Temple and Schur bounds for Fe₅ as a four-armed star

All 5 sites are Fe³⁺ (s = 5/2). H = Σ J Sᵢ·Sⱼ over 4 bonds (model values, cm⁻¹):
J = 20 on 1–2, 1–4, 1–5
J = 18 on 1–3
Bound E(S), the lowest energy of total spin S, and find the ground state's spin.

Bounds are rounded outwards (lower ones down, upper ones up), and the squared elements w and the terms of Schur's sum are rounded up. Errors and differences come from the printed numbers.

With S(…) summing spins, H is H₀ = 20 S₁·S(2,3,4,5) plus V = −2 S₁·S₃. If S(2,5), S(2,4,5) and S(2,3,4,5) have spins a, b and c, H₀ has Kambe's levels ε = −10 c(c+1) + 10 S(S+1) − 87.5. Also −2 S₁·S₃ ≥ −2×(5/2)×(5/2) = −12.5.

By Weyl, a sector's nth level is at least its nth ε − 12.5; ρ is this bound for n = 2. Its first Kambe state has ⟨H⟩ = η ≥ E, where each bond of V adds J × projection factors × the dot product of the groups it joins. V's squared elements w to other states follow from 6j symbols, and only nonzero ones are listed. Temple gives E ≥ η − Σw/(ρ − η) if η < ρ. The Schur complement gives E ≥ L if L < ρ and Σ w/(ε − 12.5 − L) ≤ η − L.

S = 15/2, 56 multiplets: (a, b, c) = (5, 15/2, 10) at ε = −550, (4, 13/2, 9) at −350, (5, 13/2, 9) at −350, (5, 15/2, 9) at −350, …
  η = −550 − 2×(1/4)×(−55/2) = −536.25, and ρ = −362.5.
  To (5, 15/2, 9) at −350: w = 2²×4725/1216 < 15.55
  Temple: E ≥ −536.25 − 15.55/173.75 ≥ −536.3395.
  Schur: L = −536.3395 works, as 15.55/173.8395 ≤ 0.08946 ≤ 0.0895.

S = 13/2, 79 multiplets: (a, b, c) = (4, 13/2, 9) at ε = −500, (5, 13/2, 9) at −500, (5, 15/2, 9) at −500, (3, 11/2, 8) at −320, …
  η = −500 − 2×(5/18)×(−25) = −4375/9, between −486.11112 and −486.11111. The lowest ε is degenerate, so Weyl's E ≥ −512.5 stands.

Diagonalization certifies −536.330531 ≤ E(15/2) ≤ −536.330530. Errors from that upper end, relative to η − E ≈ −536.25 + 536.33053 = 0.08053, with Schur and Ritz keeping the lowest Kambe states exactly:
  Weyl: ≥ −562.5 (32497%)
  Temple: ≥ −536.3395 (11%)
  1 state: ≥ −536.3395 (11%), ≤ −536.25 (100%)
  4 states: ≥ −536.330533 (<0.01%), ≤ −536.330475 (0.068%)

For other spins Weyl gives E(11/2) ≥ −462.5 from (3, 11/2, 8), E(9/2) ≥ −412.5 from (2, 9/2, 7), E(17/2) ≥ −392.5 from (5, 15/2, 10), and no less for the rest. So S = 15/2 is lowest, by between −512.5 + 536.33053 = 23.83053 and −486.11111 + 536.330531 = 50.219421 cm⁻¹.